A correlation in the three-state Potts ferromagnet on the sodalite net

The infinite sodalite net has sites A to F in each cell (x,y,z). The bonds are A–B, A–C, A–D(1,0,0), A–E(0,0,−1), B–C(0,1,0), B–D, B–F(0,0,−1), C–E, C–F(1,0,0), D–E(0,1,0), D–F, E–F and their translates, where a bare letter means cell 0. Each site has one of the colours a, b, c, and δᵢⱼ is 1 for equal colours and 0 otherwise. The Boltzmann weight has a factor (4/3)^δᵢⱼ for each bond. Bound ⟨δᵢⱼ⟩ on sites C and F(1,0,0), averaged over the lattice's symmetries, in any periodic Gibbs state.

Bounds are rounded outwards (lower ones down, upper ones up), and the gaps between them come from the printed numbers.

Averaging over lattice symmetries and permuting the colours keeps a state Gibbs. In a Gibbs state any finite set of free sites has Boltzmann probabilities given its boundary (the Dobrushin–Lanford–Ruelle equations), but the boundary's distribution is unknown. So any quantity's average lies between its least and greatest conditional mean, and terms that average to zero by symmetry may be added to it first. The tables give these conditional means, with one boundary state for each distinct row of means, and in each ⟨X⟩ is the wanted average.

Let site 0 = A be free, with the boundary 1 = B, 2 = C, 3 = D(1,0,0), 4 = E(0,0,−1). Take X = (δ₀₁ + δ₀₂ + δ₀₃ + δ₀₄)/4.
boundary | odds a:b:c | X
aaaa | 256:81:81 | 128/209
aaab | 64:36:27 | 57/127
aabb | 16:16:9 | 16/41
aabc | 4:3:3 | 7/20
X is least at aabc, so ⟨X⟩ ≥ 7/20. X is greatest at aaaa, so ⟨X⟩ ≤ 128/209.

Let sites 0 = A and 1 = B be free, with the boundary 2 = C, 3 = D(1,0,0), 4 = E(0,0,−1), 5 = C(0,1,0), 6 = D, 7 = F(0,0,−1). Take X = δ₀₁, Y = (δ₀₂ + δ₀₃ + δ₀₄ + δ₁₅ + δ₁₆ + δ₁₇ + δ₄₇)/7 and V = δ₄₇. By symmetry ⟨X⟩ = ⟨Y⟩ and ⟨X⟩ = ⟨V⟩.
boundary | X | Y | V | X − (5/17)(X − Y) + (1/24)(X − V) | X + (1/2)(X − Y) − (1/14)(X − V)
aaaaaa | 0.4694 | 0.6274 | 1 | 0.494 | 0.428
aaaaab | 172/397 | 0.412 | 0 | 0.445 | 0.413
aaaaba | 172/397 | 0.555 | 1 | 0.445 | 0.413
aaaabb | 52/131 | 0.401 | 0 | 0.415 | 0.367
aaaabc | 2/5 | 155/413 | 0 | 0.409 | 0.384
aaabba | 52/131 | 0.5439 | 1 | 0.415 | 0.367
aaabbb | 0.364 | 0.455 | 0 | 0.406 | 0.293
aaabbc | 24/65 | 0.394 | 0 | 0.392 | 0.330
aaabca | 2/5 | 214/413 | 1 | 0.410 | 0.384
aabaab | 13/31 | 0.488 | 1 | 0.415 | 0.427
aabaac | 0.412 | 0.343 | 0 | 0.409 | 0.417
aababa | 13/31 | 0.345 | 0 | 0.415 | 0.427
aababb | 155/381 | 0.484 | 1 | 0.405 | 0.411
aababc | 2/5 | 81/259 | 0 | 0.391 | 0.415
aabacb | 2/5 | 118/259 | 1 | 0.391 | 0.415
aabacc | 16/41 | 0.337 | 0 | 0.391 | 0.389
aabbba | 155/381 | 130/381 | 0 | 0.404 | 0.411
aabbcb | 16/41 | 0.480 | 1 | 0.391 | 0.389
aabbcc | 0.3807 | 0.3346 | 0 | 0.3830 | 0.377
aabccb | 0.381 | 0.477 | 1 | 0.3834 | 0.377
abaaca | 0.4123 | 0.4863 | 1 | 0.410 | 0.417
abcabc | 2/5 | 3/7 | 1 | 0.3834 | 3/7
abcacb | 2/5 | 2/7 | 0 | 0.3831 | 3/7
X − (5/17)(X − Y) + (1/24)(X − V) is least at aabbcc, so ⟨X⟩ ≥ 0.3830. X + (1/2)(X − Y) − (1/14)(X − V) is greatest at abcabc and abcacb, so ⟨X⟩ ≤ 3/7.

Using every such identity gives a linear program for the boundary states' probabilities. Each row below adds one set of free sites, which replaces any that it contains. Gaps are relative to |⟨δᵢⱼ⟩ − 1/3|, the distance from random states, which is 0.0689 at the last row's midpoint.
region added | unknowns | ⟨δᵢⱼ⟩ ≥ | ⟨δᵢⱼ⟩ ≤ | gap | time
each single site | 6 | 0.350 | 0.613 | 382% | 0.01 s
A, B | 44 | 0.385 | 0.428 | 62% | 0.02 s
E(0,0,−1), A, B | 116 | 0.392 | 0.420 | 41% | 0.1 s
A, B, C | 690 | 0.3972 | 0.4070 | 14% | 1 s
E(0,0,−1), F(0,0,−1), A, B | 690 | 0.3974 | 0.4070 | 14% | 1 s

In row 3, the range is [0.378, 0.454] from one region and its own symmetries alone, the same with identities between single sites and [0.392, 0.420] with those between pairs. With the weight (4/3)^(δᵢⱼ) changed to w^(δᵢⱼ), row 3 gives [0.354, 0.357] at w = 11/10, [0.372, 0.382] at w = 6/5, [0.431, 0.540] at w = 5/3 and [0.486, 0.846] at w = 5/2.